Temple's bound for an excited level of He₂H₆⁹⁺ as a piece of the honeycomb lattice

Nuclei 1–8, of charges 1, 1, 1, 1, 2, 1, 2, 1, are fixed in the xy plane at (0,0), (0,2), (0,4), (0,6), (1,1), (1,3), (1,5) and (3,3), with x in units of 0.4 and y in units of 0.4√3. An electron in ℝ³, at distances r₁, …, r₈ from them, has H = −½Δ − 1/r₁ − 1/r₂ − 1/r₃ − 1/r₄ − 2/r₅ − 1/r₆ − 2/r₇ − 1/r₈ in atomic units. We enclose the lowest level E that transforms like y under C₂v, about the centroid, from a trial function's mean ⟨H⟩ and variance σ².

Bounds are rounded outwards (lower ones down, upper ones up), and gaps come from the printed numbers. Each basis's ⟨H⟩ and Eckart's numerator are rounded up, and ρ and Eckart's denominator down.

The point group C₂v makes the sites within {1,4}, {2,3} and {5,7} equivalent. The distances, which the sums use unrounded, are
site | to 1 | to 2 | to 3 | to 4 | to 5 | to 6 | to 7 | to 8 | others' charge/distance, summed
1 | 0 | 1.39 | 2.77 | 4.16 | 0.8 | 2.12 | 3.49 | 2.4 | 5.29
2 | 1.39 | 0 | 1.39 | 2.77 | 0.8 | 0.8 | 2.12 | 1.39 | 7.22
5 | 0.8 | 0.8 | 2.12 | 3.49 | 0 | 1.39 | 2.77 | 1.6 | 5.33
6 | 2.12 | 0.8 | 0.8 | 2.12 | 1.39 | 0 | 1.39 | 0.8 | 7.58
8 | 2.4 | 1.39 | 1.39 | 2.4 | 1.6 | 0.8 | 1.6 | 0 | 6.03

All trial functions below have E's symmetry. If ρ is at most the next level of that symmetry, then ⟨(H−E)(H−ρ)⟩ ≥ 0, so E ≥ ⟨H⟩ − σ²/(ρ − ⟨H⟩) once ⟨H⟩ < ρ. Birman–Schwinger with N Sturmian shells on each of the 8 sites and a bounded tail certifies these floors under the first three such levels:
N | lowest | second | third | time
2 | −11.3 | −8.43 | −8.27 | 20 ms
4 | −8.15 | −5.51 | −4.98 | 20 ms
6 | −7.52 | −4.87 | −4.43 | 90 ms
8 | −7.37 | −4.69 | −4.34 | 0.2 s
12 | −7.301 | −4.628 | −4.304 | 2.9 s
So take ρ = −4.63.

As a first trial function u, add up
−e^(−0.5rᵢ²) + e^(−2.5rᵢ²) + e^(−15rᵢ²) for i = 1, and its negative for i = 4;
e^(−0.5rᵢ²) + 5e^(−2.5rᵢ²) + e^(−15rᵢ²) for i = 2, and its negative for i = 3;
e^(−0.5rᵢ²) + 10e^(−2.5rᵢ²) + 6e^(−15rᵢ²) for i = 5, and its negative for i = 7.
With T = −½Δ and V = T − H, normalized u has ⟨T⟩ = 3.25, ⟨V⟩ = 10.38, ‖Tu‖² = 25.44, 2⟨Tu,Vu⟩ = 94.91 and ⟨V²⟩ = 126.18. So ⟨H⟩ is in [−7.14, −7.13] and σ² = ‖Hu‖² − ⟨H⟩² ≈ 25.44 − 94.91 + 126.18 − 50.92, from unrounded integrals, is at most 5.79, which gives E ≥ −7.14 − 5.79/2.5 ≥ −9.46.

Now give each site Gaussians with exponents 0.05×2.5ʲ, j = 0–32 for s, 0–16 for p, 0–7 for d and 2–5 for f, and keep their combinations of that symmetry; the interval integrals take 34 s. Temple uses the Ritz vector, and Lehmann's bound is Temple's maximized over the basis, which grows in j or in angular momentum, whichever gives the smaller σ². The split is the percentage of σ² within 0.05 of a site, from 0.05 to 0.5, and beyond 0.5 (uncertified).
basis | size | ⟨H⟩ | σ² ≤ | split | Temple | Lehmann | its gap/(−E)
s, j≤4 | 15 | −7.072 | 6.13 | 37/53/10 | −9.59 | −8.81 | 24%
s, j≤7 | 24 | −7.236 | 3.57 | 80/16/4 | −8.61 | −8.18 | 13%
s, j≤11 | 36 | −7.241 | 0.906 | 69/18/13 | −7.59 | −7.56 | 4.4%
s, j≤16 | 51 | −7.241 | 0.344 | 20/46/34 | −7.38 | −7.35 | 1.5%
sp, j≤16 | 187 | −7.2776 | 0.0776 | 85/9/6 | −7.307 | −7.305 | 0.38%
sp, j≤21 | 202 | −7.27765 | 0.0187 | 37/39/24 | −7.2848 | −7.2840 | 0.087%
spd, j≤21 | 290 | −7.27807 | 0.00701 | 94/4/2 | −7.2808 | −7.2807 | 0.036%
spd, j≤26 | 305 | −7.278074 | 0.00111 | 62/24/14 | −7.27850 | −7.27847 | 0.0054%
spd, j≤32 | 323 | −7.278074 | 0.000478 | 11/55/34 | −7.27826 | −7.27824 | 0.0023%
spdf, j≤32 | 387 | −7.2780804 | 0.000210 | 22/53/25 | −7.278160 | −7.278154 | 0.0010%
In the last row Temple's bound is 0.000210/2.65 ≈ 7.9×10⁻⁵ under ⟨H⟩, and beats the Sturmian floor −7.301.

Raising the top exponent from 1.1×10⁷ to 1.1×10⁹ divides σ² by 6.3 and lifts Temple's bound by 0.0023, while the unrounded ⟨H⟩ moves by less than 10⁻⁹. A missing cusp costs variance in proportion to (charge × ψ)² at the site. The best ψ has |ψ| = 0.28 at {1,4}, |ψ| = 0.54 at {2,3}, |ψ| = 1.2 at {5,7}, |ψ| < 0.0001 at {6} and |ψ| < 0.0001 at {8}, which, counting every site, predicts shares of 1%, 5%, 94%, <1% and <1%; within 0.05 of the sites, the row spd, j≤21 has 1%, 5%, 94%, <1% and <1%. In the row s, j≤4, Lehmann's vector cuts Temple's error, measured from −7.2780804, 1.5-fold although only 82% of it is the wanted state; 2% is the last row's second Ritz state, at −4.61.

Leaving out some of the 387 functions moves the two unrounded bounds as follows:
left out | ⟨H⟩ rises by | Lehmann falls by
j>11 | 2.0×10⁻⁵ | 0.16
exponents up to 0.125 | 2.3×10⁻⁷ | 7.3×10⁻⁷
p | 0.00034 | 0.0056
d | 0.00014 | 0.0017
f | 6.1×10⁻⁶ | 8.1×10⁻⁵
those on {1,4} | 0.0022 | 0.0042
those on {2,3} | 0.0080 | 0.011
those on {5,7} | 0.11 | 0.32
those on {6} | 4.5×10⁻⁵ | 0.00080
those on {8} | 1.2×10⁻⁵ | 0.00018

The second level's floor from N = 2, −8.43, is under E itself and can't serve as ρ. With ρ = −5.51 from N = 4, Temple's last gap would be 0.00012 in place of 7.9×10⁻⁵. Lehmann's method with two levels under ρ = −4.31 gives E ≥ −7.278147. Its floor for the second level of this symmetry, with the second Ritz value, puts that level in [−4.61297, −4.61267], which is [2.66511, 2.66548] above E. By Eckart's inequality, at most (⟨H⟩ − E)/(ρ − E) ≤ 6.7×10⁻⁵/2.64 ≤ 2.6×10⁻⁵ of the last Ritz vector's squared norm lies outside the true state. Altogether −7.278147 ≤ E ≤ −7.2780804.